A donor with mass ratio 0.25 in a magnetic field of 8, m = −1: a lower bound from the local energy, built term by term

An electron moves at distance r from a charge 1 fixed at the origin, and at distance ρ from the z axis. Its mass is 0.25 along z and 1 across, so throughout, the z terms of ∇² and of products of gradients are divided by 0.25. A magnetic field of strength 8 is parallel to z. In the symmetric gauge, and with spin left out, it adds 8²/8 times the squared distance from the axis, and 8/2 times the angular momentum about it. E is the lowest level with angular momentum −1 about the z axis. In the crystal's effective atomic units
  H = −∇²/2 + V, with V = −1/r − 4 + 8ρ².
A large variational calculation gives E ≈ 3.27631 (computed), and the continuum for this symmetry starts at 4. The task is to prove a lower bound without a basis set.

The configurations are 0 ≤ ρ ≤ r. The lowest state is unique and has no nodes beyond those that its symmetry forces, so it is χ times a function of r and ρ, where χ = x − iy. As ∇²χ = 0, ∇²(χf) = χΔf, where Δf = ∇²f + 2∇χ·∇f/χ. Then
  |∇r|² = 4 − 3ρ²/r², |∇ρ|² = 1, ∇r·∇ρ = ρ/r, Δr = 4/r + 3ρ²/r³, Δρ = 3/ρ.

The local energy of φ = χ exp(−S) is
  W = Hφ/φ = V + ΔS/2 − |∇S|²/2.
For any state ψ of this form, integration by parts gives ⟨ψ|H − W|ψ⟩ = ∫|∇ψ − ψ∇φ/φ|²/2 ≥ 0, so E ≥ inf W (Barta's inequality). Here S must be finite inside the region. It may have cusps, but no kink across a surface, which would add a delta function to W. W is concave in the coefficients of S, so optimizing them is a convex problem with one constraint for each configuration, and only a few constraints are active. Adding a multiple of f to S changes W at the rate Δf/2 − ∇S·∇f. It can raise the best bound by at most its coefficient times the sum of these rates, weighted by the active constraints' Lagrange multipliers. Limits are for ε → 0⁺. Where W diverges, the constraint is that its leading coefficient is not negative, and the rates are those of that coefficient. The rates use the printed coefficients. Multipliers and optimized values are only computed. The multipliers add up to 1, apart from those where W diverges, and negligible ones are left out. “Proved” means that W ≥ the bound, with its denominators cleared, was verified rigorously for all configurations by Bernstein subdivision. Proved bounds are rounded down, and the gaps and their percentages come from the bounds and E as printed.

Start with S = αr, for which
  W = (2α − 1)/r + 3αρ²/(2r³) − 2α² − 4 + 3α²ρ²/(2r²) + 8ρ².
With α = 0.5, E ≥ −4.5 is proved, which leaves a gap of 7.8 to the computed E.
At the optimum, the active constraints are:
  (1) r = 2, ρ = 0 (along the axis): W = −2α² + α − 9/2, multiplier 1
  (2) r = ε, ρ = 0 (at the origin, along the axis): εW → 2α − 1, multiplier 0.5
Constraint (1) lies on ρ = 0, where
  W = (2α − 1)/r − 2α² − 4.

Each new term comes from a scan of simple ones, with constants sized from the variational wave function. Every candidate in turn is added, with all the coefficients roughly optimized, and one is picked by how much of the gap it closes, with a penalty for a long Δf. The other candidates shown are sampled afterwards, favouring those that gain, but leaving out any that beat it or nearly tie. Pairs of the candidates shown are tried too, though some may be skipped. A pair is kept only if it looks clearly better than those tried that include the term picked and have no tiny coefficient. The search also tries dropping a term that it added earlier, or changing any constant in it. These tries are reported only when they are adopted.

Round 1. About 50 candidates are tried for a term βf, including these:
  f = ln(10 + r² − ρ²), Δf = 8/(10 + r² − ρ²) − 16r²/(10 + r² − ρ²)² + 16ρ²/(10 + r² − ρ²)².
  f = ρ²/(2 + ρ), Δf = 8/(2 + ρ) − 7ρ/(2 + ρ)² + 2ρ²/(2 + ρ)³.
  f = rρ²/(0.5 + r), Δf = 2(8r⁴ + 8r²ρ² + 3ρ⁴ + 32r⁵ + 18rρ⁴ + 32r⁶)/(r³(1 + 2r)³).
  f = ρ², Δf = 8.
  f = ρ²/(2 + ρ²), Δf = 32/(2 + ρ²)³.
  f = ρ⁴/(2 + r)², Δf = 24ρ²/(2 + r)² − 24ρ⁴/(r(2 + r)³) − 6ρ⁶/(r³(2 + r)³) − 18ρ⁶/(r²(2 + r)⁴) + 24ρ⁴/(2 + r)⁴.
  f = ρ⁴/(2 + r)³, Δf = 24ρ²/(2 + r)³ − 36ρ⁴/(r(2 + r)⁴) − 9ρ⁶/(r³(2 + r)⁴) − 36ρ⁶/(r²(2 + r)⁵) + 48ρ⁴/(2 + r)⁵.
With all the coefficients optimized again:
  f | rates at (1), (2) | weighted sum | best β | bound
  ln(10 + r² − ρ²) | −0.45, 0 | −0.45 | no gain (meaning under about 1% of what is left to gain)
  ρ²/(2 + ρ) | 2, 0 | 2 | 5.6 | 2.4
  rρ²/(0.5 + r) | 3.2, 0 | 3.2 | 2.0 | 0.0
  ρ² | 4, 0 | 4 | 1.9 | 3.0
  ρ²/(2 + ρ²) | 2, 0 | 2 | 4.8 | 1.7
  ρ⁴/(2 + r)² | 0, 0 | 0 | no gain
  ρ⁴/(2 + r)³ | 0, 0 | 0 | no gain
Keep ρ², so that S = αr + βρ².
With β = 1.886 and α = 0.5, E ≥ 3.04 is proved, which leaves a gap of 0.24.
At the optimum, the active constraints are:
  (1) r = 1/ε, ρ = 0 (far away, along the axis): W → −2α² + 4β − 4, multiplier 0.65
  (2) r = 1.31, ρ = 1.18 (at 64° to the axis): multiplier 0.35
  (3) r = ε, ρ = 0 (at the origin, along the axis): εW → 2α − 1, multiplier 1.1

Round 2. About 50 candidates are tried for a term γf, including these:
  f = ln(0.5 + r), Δf = 2(4r² + 3ρ² + 12rρ²)/(r³(1 + 2r)²).
  f = ρ²/(2 + r), Δf = 8/(2 + r) − 8ρ²/(r(2 + r)²) − 3ρ⁴/(r³(2 + r)²) − 6ρ⁴/(r²(2 + r)³) + 8ρ²/(2 + r)³.
  f = ρ²/r, Δf = 8/r − 9ρ⁴/r⁵.
  f = ρ⁴/(3 + r²), Δf = 24ρ²/(3 + r²) − 32ρ⁴/(3 + r²)² + 32r²ρ⁴/(3 + r²)³ − 24ρ⁶/(3 + r²)³.
With all the coefficients optimized again:
  f | rates at (1), (2), (3) | weighted sum | best γ | bound
  ln(0.5 + r) | 0, −1.5, 4 | 3.9 | no gain
  ρ²/(2 + r) | 0, −2.1, 0 | −0.74 | no gain
  ρ²/r | 0, −4.1, 4 | 3.0 | 0.046 | 3.120
  ρ⁴/(3 + r²) | 0, −3.4, 0 | −1.2 | no gain
Keep ρ²/r, so that S = αr + βρ² + γρ²/r.
With γ = 0.05, β = 1.86 and α = 0.4, E ≥ 3.118 is proved, which leaves a gap of 0.16.
At the optimum, the active constraints are:
  (1) r = 1/ε, ρ = 0 (far away, along the axis): W → −2α² + 4β − 4, multiplier 0.51
  (2) r = 0.99, ρ = 0.99 (perpendicular to the axis): multiplier 0.49
  (3) r = ε, ρ = 0 (at the origin, along the axis): εW → 2α + 4γ − 1, multiplier 0.57
Constraint (2) lies on r = ρ, where
  W = (7α − γ − 2)/(2ρ) + 4β − 4 + 8ρ² − (α + γ + 2βρ)²/2.

Round 3. About 50 candidates are tried for a term δf, including these:
  f = ρ²/(2 + r)², Δf = 8/(2 + r)² − 16ρ²/(r(2 + r)³) − 6ρ⁴/(r³(2 + r)³) − 18ρ⁴/(r²(2 + r)⁴) + 24ρ²/(2 + r)⁴.
  f = ρ³/(0.5 + r), Δf = 15ρ/(0.5 + r) − 10ρ³/(r(0.5 + r)²) − 3ρ⁵/(r³(0.5 + r)²) − 6ρ⁵/(r²(0.5 + r)³) + 8ρ³/(0.5 + r)³.
  f = r², Δf = 16. It makes ε²W → −8δ² at r = 1/ε, ρ = 0, so δ = 0.
  f = ρ⁶/r⁵, Δf = 48ρ⁴/r⁵ + 40ρ⁶/r⁷ − 105ρ⁸/r⁹.
With all the coefficients optimized again:
  f | rates at (1), (2), (3) | weighted sum | best δ | bound
  ρ²/(2 + r)² | 0, −0.54, 0 | −0.26 | −1.8 | 3.152
  ρ³/(0.5 + r) | 0, −3.9, 0 | −1.9 | −0.017 | 3.134
  ρ⁶/r⁵ | 0, −13, 0 | −6.4 | −0.0020 | 3.129
Keep ρ²/(2 + r)², so that S = αr + βρ² + γρ²/r + δρ²/(2 + r)².
With δ = −1.8, γ = 0.184, β = 1.934 and α = 0.4, E ≥ 3.149 is proved, which leaves a gap of 0.13.
At the optimum, the active constraints are:
  (1) r = 1, ρ = 0 (along the axis): W = −2α² + 2α + 4β + 4γ + 4δ/9 − 5, multiplier 0.54
  (2) r = 0.81, ρ = 0.81 (perpendicular to the axis): multiplier 0.26
  (3) r = 1.25, ρ = 1.25 (perpendicular to the axis): multiplier 0.2

Round 4. About 40 candidates are tried for a term ηf, including these:
  f = ln(10 + r² − ρ²).
  f = ρ²/(2 + ρ).
  f = ρ⁶/r⁵.
  f = ρ⁴/(0.5 + r)², Δf = 24ρ²/(0.5 + r)² − 24ρ⁴/(r(0.5 + r)³) − 6ρ⁶/(r³(0.5 + r)³) − 18ρ⁶/(r²(0.5 + r)⁴) + 24ρ⁴/(0.5 + r)⁴.
  f = ln(2 + r), Δf = 4/(r(2 + r)) + 3ρ²/(r³(2 + r)) − 4/(2 + r)² + 3ρ²/(r²(2 + r)²).
With all the coefficients optimized again:
  f | rates at (1), (2), (3) | weighted sum | best η | bound
  ln(10 + r² − ρ²) | 0.0066, 0.4, 0.4 | 0.19 | 0.45 | 3.230
  ρ²/(2 + ρ) | 2, −0.61, −2.3 | 0.46 | 0.12 | 3.185
  ρ⁶/r⁵ | 0, −14, −12 | −6.0 | −0.012 | 3.185
  ρ⁴/(0.5 + r)² | 0, −1.5, −7.0 | −1.8 | −0.023 | 3.179
  ln(2 + r) | −0.089, 0.25, −0.77 | −0.14 | −0.33 | 3.192
Keep ln(10 + r² − ρ²), so that S = αr + βρ² + γρ²/r + δρ²/(2 + r)² + η ln(10 + r² − ρ²).
With η = 0.45, δ = −1, γ = 0.114, β = 1.945 and α = 0.318, E ≥ 3.228 is proved, which leaves a gap of 0.048.
At the optimum, the active constraints are:
  (1) r = 2.4, ρ = 0 (along the axis): multiplier 0.4
  (2) r = 1.26, ρ = 1.26 (perpendicular to the axis): multiplier 0.29
  (3) r = 0.6, ρ = 0 (along the axis): multiplier 0.2
  (4) r = 0.4, ρ = 0.4 (perpendicular to the axis): multiplier 0.11

Round 5. About 40 candidates are tried for a term ζf, including these:
  f = ρ⁴/(r³(0.5 + r)), Δf = 24ρ²/(r³(0.5 + r)) + 12ρ⁴/(r⁵(0.5 + r)) − 45ρ⁶/(r⁷(0.5 + r)) + 12ρ⁴/(r⁴(0.5 + r)²) − 21ρ⁶/(r⁶(0.5 + r)²) + 8ρ⁴/(r³(0.5 + r)³) − 6ρ⁶/(r⁵(0.5 + r)³).
  f = ρ⁴/(3 + r²).
  f = ρ⁴/(r³(5 + r)), Δf = 24ρ²/(r³(5 + r)) + 12ρ⁴/(r⁵(5 + r)) − 45ρ⁶/(r⁷(5 + r)) + 12ρ⁴/(r⁴(5 + r)²) − 21ρ⁶/(r⁶(5 + r)²) + 8ρ⁴/(r³(5 + r)³) − 6ρ⁶/(r⁵(5 + r)³).
  f = ρ²/(0.2 + ρ), Δf = 8/(0.2 + ρ) − 7ρ/(0.2 + ρ)² + 2ρ²/(0.2 + ρ)³.
  f = ρ⁴/(1 + r²), Δf = 24ρ²/(1 + r²) − 32ρ⁴/(1 + r²)² + 32r²ρ⁴/(1 + r²)³ − 24ρ⁶/(1 + r²)³.
With all the coefficients optimized again:
  f | rates at (1), (2), (3), (4) | weighted sum | best ζ | bound
  ρ⁴/(r³(0.5 + r)) | 0, −4.1, 0, −19 | −3.3 | −0.012 | 3.255
  ρ⁴/(3 + r²) | 0, −5.1, 0, 0.42 | −1.4 | −0.0084 | 3.235
  ρ⁴/(r³(5 + r)) | 0, −1.3, 0, −2.6 | −0.66 | −0.070 | 3.251
  ρ²/(0.2 + ρ) | 20, −3.9, 20, 1.9 | 11 | 0.0081 | 3.242
  ρ⁴/(1 + r²) | 0, −8.9, 0, 0.98 | −2.5 | −0.0048 | 3.235
Keep ρ⁴/(r³(0.5 + r)), so that S = αr + βρ² + γρ²/r + δρ²/(2 + r)² + η ln(10 + r² − ρ²) + ζρ⁴/(r³(0.5 + r)).
With ζ = −0.012, η = 0.47, δ = −1.1, γ = 0.13, β = 1.948 and α = 0.2982, E ≥ 3.254 is proved, which leaves a gap of 0.022.

In all, S = 0.2982r + 1.948ρ² + 0.13ρ²/r − 1.1ρ²/(2 + r)² + 0.47 ln(10 + r² − ρ²) − 0.012ρ⁴/(r³(0.5 + r))
gives E ≥ 3.254. The gap is 0.29% of the first one, and 3.1% of the binding energy. Optimized, all the terms give 3.255, and leaving out one that was added earlier would give:
  without ρ²: −4.0
  without ρ²/r: 3.04
  without ρ²/(2 + r)²: 3.134
  without ln(10 + r² − ρ²): 3.199